A lower bound from overlapping impurity models for a C₁₄H₁₄ non-Kekulé diradical with one hexagon in the Hubbard model

The molecule is C₁₄H₁₄, with the SMILES [CH2]C=CC=Cc1cccc(C([CH2])=C)c1. Its 14 carbons, numbered in that order, have one π orbital each, and the 14 bonds are 1–2–…–12, 6–14, 10–14 and 11–13. The Hamiltonian is H = −t Σ hᵢⱼ + U Σ nᵢ↑nᵢ↓, where hᵢⱼ = Σσ (c†ᵢσ cⱼσ + h.c.) hops along a bond. Here t = 1 and U = 3, so energies are in units of t.

We bound E₀, the lowest energy of this finite lattice model with 14 π electrons, by writing H as small impurity models plus free electrons.

Bounds are rounded outwards (lower ones down, upper ones up, after a tiny safety margin that can shift even round values). Gaps and their percentages come from the printed numbers.

The Hückel levels are ±2.267, ±1.848, ±1.603, ±1.250, ±0.852, ±0.765 and 0 (twice), so 14 free electrons leave an open shell, with two in the two orbitals at 0. The best determinant found, which breaks spin symmetry with |n↑ − n↓| up to 0.82, gives −8.215 and a matrix-product state of bond dimension 320 gives E₀ ≤ −9.515. The difference, 1.300, serves as the correlation energy.

Let P be the spin-summed density matrix of free electrons at a temperature τ. For τ = 0.7, the best of seven tried for single atoms, the chemical potential is 0.00 and the occupations, each rounded from its full value, are 1.92, 1.87, 1.82, 1.71, 1.54, 1.50, 1.00 (×2), 0.50, 0.46, 0.29, 0.18, 0.13 and 0.08. In P, atom i is tied to just one other orbital, its bath fᵢ ∝ Σ Pᵢⱼcⱼ over j ≠ i. Since 3n↑n↓ = 1.5(n − 1)² + 1.5(n − 1), we take from H, for each atom, the two-orbital piece 1.5(nᵢ − 1)² − vΣσ(c†ᵢσfᵢσ + h.c.), with fᵢ normalized. What remains has no interaction, and the lowest energies of all the parts add up to a lower bound, although the fᵢ overlap. A piece's lowest energy is 0.75 − √(0.5625 + 4v²). Below, fᵢ is row i of 100P, rounded and without its smallest entries, for the first of the equivalent atoms; v is tuned; and the slack is the piece's mean in the symmetry-averaged trial state less its bound.

atoms | fᵢ ∝ | v | energy ≥ | slack
1 | 55c₂ − 6c₄ | 0.41 | −0.3613 | 0.078
2 | 55c₁ + 49c₃ − 6c₅ | 0.65 | −0.7509 | 0.078
3 | 49c₂ + 49c₄ − 5c₆ | 0.55 | −0.5814 | 0.157
4 | 50c₅ + 49c₃ − 6c₁ − 5c₇ − 5c₁₄ | 0.56 | −0.5980 | 0.089
5 | 50c₄ + 45c₆ − 6c₂ − 4c₈ − 4c₁₀ | 0.5 | −0.5001 | 0.149
6 | 46c₇ + 46c₁₄ + 45c₅ − 10c₉ − 5c₃ − 3c₁₁ | 0.74 | −0.9092 | 0.103
7 | 51c₈ + 46c₆ − 10c₁₀ − 5c₄ | 0.52 | −0.5323 | 0.101
8 | 51c₇ + 50c₉ − 10c₁₄ − 4c₅ − 4c₁₁ | 0.66 | −0.7682 | 0.071
9 | 50c₈ + 46c₁₀ − 10c₆ − 5c₁₂ − 5c₁₃ | 0.48 | −0.4683 | 0.099
10 | 47c₁₄ + 46c₉ + 40c₁₁ − 10c₇ − 4c₅ | 0.68 | −0.8031 | 0.105
11 | 50c₁₂ + 50c₁₃ + 40c₁₀ − 4c₈ − 3c₆ | 0.88 | −1.1632 | 0.119
12, 13 | 50c₁₁ − 5c₉ − 5c₁₄ | 0.33 | −0.2491 | 0.107
14 | 47c₁₀ + 46c₆ − 10c₈ − 5c₄ − 5c₁₂ − 5c₁₃ | 0.49 | −0.4841 | 0.102

The 14 pieces add up to at least −8.4183. H's one-body matrix less theirs has eigenvalues e = ±0.738, ±0.411, ±0.193, ±0.086, ±0.002 (twice) and 0 (twice), and the remainder is Σ e(n − 1) over those orbitals. With 14 electrons Σ e(n − 1) is at least −2.864, so E₀ ≥ −2.864 − 8.4183 = −11.2823. The 14 pieces' slacks add up to 1.465, which is 83% of the 1.7673 between this and the upper bound.

With P unrounded, τ sets how far the baths reach. A piece can also be a bond with its baths (orthogonalized to it and each other), any one-body terms and tuned shares of U. Each bound is found and verified in about 0.2 s for atoms and 0.9 s for bonds, and gaps are shares of the correlation energy.

τ | neighbours' share of Σ Pᵢⱼ², i ≠ j | E₀ ≥ from 14 atoms | gap | E₀ ≥ from 14 bonds | gap
0.1 | 90% | −11.680 | 167% | −10.525 | 78%
0.2 | 91% | −11.625 | 162% | −10.485 | 75%
0.3 | 93% | −11.500 | 153% | −10.388 | 67%
0.5 | 96% | −11.314 | 138% | −10.197 | 52%
0.7 | 98% | −11.290 | 137% | −10.091 | 44%
1 | 99% | −11.362 | 142% | −10.074 | 43%
2 | 99.9% | −11.543 | 156% | −10.248 | 56%

Without baths, the bounds and gaps are −17.173 (589%) for atoms, −14.625 (393%) for bonds, −11.821 (177%) for triples and −10.394 (68%) for connected sets of four. At best, −10.074 ≤ E₀ ≤ −9.515. At other U, the best of those temperatures give:

U | best determinant | E₀ ≤ | τ | E₀ ≥ from atoms | gap | τ | E₀ ≥ from bonds | gap
1 | −13.886 | −14.108 | 0.2 | −14.786 | 305% | 0.3 | −14.356 | 112%
2 | −10.754 | −11.560 | 0.5 | −12.872 | 163% | 0.7 | −11.997 | 54%
4 | −6.501 | −7.927 | 1 | −9.954 | 142% | 1 | −8.527 | 42%
8 | −3.434 | −4.508 | 2 | −6.362 | 173% | 2 | −5.017 | 47%